Entropy of the five-colouring problem on the stacked trellis lattice

The infinite stacked trellis lattice has sites A and B in each cell (x,y,z). The bonds are A–A(1,0,0), A–A(0,0,1), A–B, A–B(−1,0,0), A–B(0,−1,0), B–B(1,0,0), B–B(0,0,1) and their translates, where a bare letter means cell 0. Each site has one of the colours a, b, c, d, e, and δᵢⱼ is 1 for equal colours and 0 otherwise. The Boltzmann weight has a factor (1 − δᵢⱼ) for each bond. Z sums these weights on a box of N sites with free boundaries. Bound p = lim (ln Z)/N, the entropy per site.

Bounds are rounded outwards (lower ones down, upper ones up). Gaps and percentages come from the printed numbers, unless stated otherwise.

Label sublattices by x + z mod 3, and give the states a, b, c, d, e independent probabilities (0, 1/2, 1/2, 0, 0) on A₀ and B₁; (1, 0, 0, 0, 0) on A₁ and B₂; (0, 0, 0, 1/2, 1/2) on A₂ and B₀, which breaks no exclusion. No state has an entropy above p, so p ≥ 0.4620.

Order the sites by z, then y, then x, then letter, and write the weight as a product of one factor W per site, which depends on that site and on a few earlier ones, its shield. Summing over the last site turns its W into a number R(shield), and so on backwards, so each site multiplies Z by between min R and max R. Moving a positive factor from some sites in one W to their translates in another leaves p unchanged, and can make R more even. Each site is numbered 0, and its shield 1, 2, … is the first k of its list, but always includes those before the semicolon, with which it interacts.
A: B(−1,0,0), A(−1,0,0), B(0,−1,0), A(0,0,−1); B(1,−1,0), A(1,0,−1), B(0,0,−1), B(1,0,−1), B(2,−1,0), A(2,0,−1)
B: A, B(−1,0,0), B(0,0,−1); B(1,0,−1), B(1,−1,0), A(1,0,−1), A(0,1,−1), B(2,−1,0), A(2,0,−1), A(1,1,−1)
Shield states are listed up to permuting the colours. States that break an exclusion within the shield cannot occur, and are left out.

With nothing moved, only the sites that interact with site 0 matter.
A: With the exclusion already obeyed on 1–2, W = (1 − δ₀₁)(1 − δ₀₂)(1 − δ₀₃)(1 − δ₀₄), so R(abaa) = R(abab) = R(abba) = R(abbb) = 3, R(abcd) = 1, and otherwise R = 2.
B: With the exclusion already obeyed on 1–2, W = (1 − δ₀₁)(1 − δ₀₂)(1 − δ₀₃), so R(aba) = R(abb) = 3, R(abc) = 2.
Hence 1 × 2 ≤ e^(2p) ≤ 3 × 3, and 0.346 ≤ p ≤ 1.099.

Next, arbitrary moved factors are optimized for each side separately, the lower one by a local search. The upper bound is then the Markov entropy decomposition, which replaces the entropy per site by that of a site given its shield. Gaps are relative to Δ ≈ 0.762, the midpoint of the best bounds.
k | shield states | p ≥ | p ≤ | gap/Δ | time
3 | 13 | 0.346 | 1.099 | 99% | 0.04 s
4 | 17 | 0.346 | 1.099 | 99% | 0.04 s
5 | 54 | 0.346 | 1.026 | 89% | 0.05 s
6 | 145 | 0.346 | 1.015 | 88% | 0.07 s
7 | 436 | 0.507 | 0.916 | 54% | 0.1 s
8 | 1,454 | 0.521 | 0.913 | 51% | 0.2 s
9 | 4,872 | 0.598 | 0.906 | 40% | 1 s
10 | 15,090 | 0.619 | 0.904 | 37% | 6 s

Adding B(0,0,−1) for A and A(0,1,−1) for B at k = 7 divides the gap by 1.6, while adding B(1,0,−1) for B at k = 4 doesn't change it to the digits shown. The table's lower bounds first beat the product state's at k = 7. The Bethe approximation, 0.8284, is not excluded by the bounds. At k = 7, the upper bound is 1.099 with nothing moved, no better with one-site factors, 0.963 with pairs, 0.924 with triples, 0.917 with four-site factors and 0.916 with all. Leaving one site that doesn't interact with site 0 out of a k = 7 shield raises the unrounded upper bound by these shares of Δ: for A, B(1,−1,0) 4.8%, A(1,0,−1) 3.5%, B(0,0,−1) 8.7%; for B, B(1,0,−1) 5.8%, B(1,−1,0) 4.8%, A(1,0,−1) 4.8%, A(0,1,−1) 4.8%.